Frustrating spins 1/2 on an 11-site fragment of the triangular lattice

All 11 sites have spin s = 1/2. H = Σ J Sᵢ·Sⱼ over 18 bonds:
J = 1 on 1–4, 2–3, 2–5, 3–4, 4–6, 4–7, 5–8, 6–8, 7–10, 8–9, 8–11, 9–10
J = x on 3–5, 3–6, 5–6, 6–7, 6–9, 7–9
As x rises from 0, bound the first point x* at which the ground state's total spin changes.

Bounds are rounded outwards (lower ones down, upper ones up), and the intercepts and slopes of the states' lines are rounded up. Percentages come from the printed bounds.

Write H = A + xB. For x ≤ 0, Lieb–Mattis applies to the sublattices {1,3,5,6,7,9,11} and {2,4,8,10}, of spins 7×1/2 = 7/2 and 4×1/2 = 2, so S = 3/2. Let E be the lowest energy with S = 3/2, and F that of the other 5 sectors. Certified diagonalization (<0.1 s) gives, at x = 0:
S | multiplets | energy ≥ | slope ⟨B⟩ ≤
1/2 | 132 | −4.343 | 1.185
3/2 | 165 | −4.712 | 1.251
5/2 | 110 | −3.600 | 1.257
7/2 | 44 | −2.176 | 1.319
9/2 | 10 | 0.257 | 1.465
The one sector left out has energy ≥ 2.999.

Split B into solvable pieces, with S(…) summing spins:
  0.5 S(3,5,6)² ≥ 0.5×(1/2)×(3/2) = 0.375; likewise S(6,7,9)²
Subtract the squares' s(s+1) terms, 3×0.75 = 2.25. So B ≥ 2×0.375 − 2.25 = −1.5. By Weyl, F ≥ −4.343 − 1.5x while E's state at x = 0 gives E ≤ −4.711 + 1.251x, so x* ≥ 0.368/2.751 ≥ 0.133.

E and F are concave, so they lie above their chords and below their states' lines ⟨A⟩ + x⟨B⟩. The spin holds while one of E's lines is under F's chords, and has changed once one of F's lines is under E's chords. A coarse scan first finds the spin changed at x = 0.5, so start there.
x = 0.5: E ≥ −4.135 with line −4.632 + 0.996x, and F ≥ −4.363 (S = 1/2) with line −3.9 − 0.924x.
  −4.711 + 1.251x minus F's chord is −0.368 at 0 and 0.2775 at 0.5, so x* ≥ 0.5×0.368/0.6455 ≥ 0.28.
  −3.9 − 0.924x minus E's chord is 0.812 at 0 and −0.227 at 0.5, so x* ≤ 0.5×0.812/1.039 ≤ 0.40.
x = 0.35: E ≥ −4.294 with line −4.684 + 1.118x, and F ≥ −4.228 (S = 1/2) with line −3.922 − 0.869x.
  [0, 0.35] is safe: at worst, at 0.35, −4.292 < −4.228.
  −4.684 + 1.118x minus F's chord is −0.0647 at 0.35 and 0.238 at 0.5, so x* ≥ 0.35 + 0.15×0.0647/0.3027 ≥ 0.3820.
  −3.922 − 0.869x minus E's chord is 0.06785 at 0.35 and −0.2215 at 0.5, so x* ≤ 0.35 + 0.15×0.06785/0.28935 ≤ 0.3852.
x = 0.387: E ≥ −4.253 with line −4.6762 + 1.0939x, and F ≥ −4.2599 (S = 1/2) with line −3.9159 − 0.8885x.
  −4.6762 + 1.0939x minus F's chord is −0.065335 at 0.35 and 0.0070393 at 0.387, so x* ≥ 0.35 + 0.037×0.065335/0.0723743 ≥ 0.3834.
  −3.9159 − 0.8885x minus E's chord is 0.067125 at 0.35 and −0.0067495 at 0.387, so x* ≤ 0.35 + 0.037×0.067125/0.0738745 ≤ 0.3837.

So 0.3834 ≤ x* ≤ 0.3837. The width is 0.078% of the lower end, and Weyl's bound reached 35% of that end. To first order in x, S = 1/2 would cross at (−4.343 + 4.712)/(1.251 − 1.185) ≈ 5.59. Classical spins start to cant near 0.333. Further diagonalization finds a ground state with S = 1/2 at x = 0.385, 0.5, 1, 1.5, 2, 3, 5 and 10.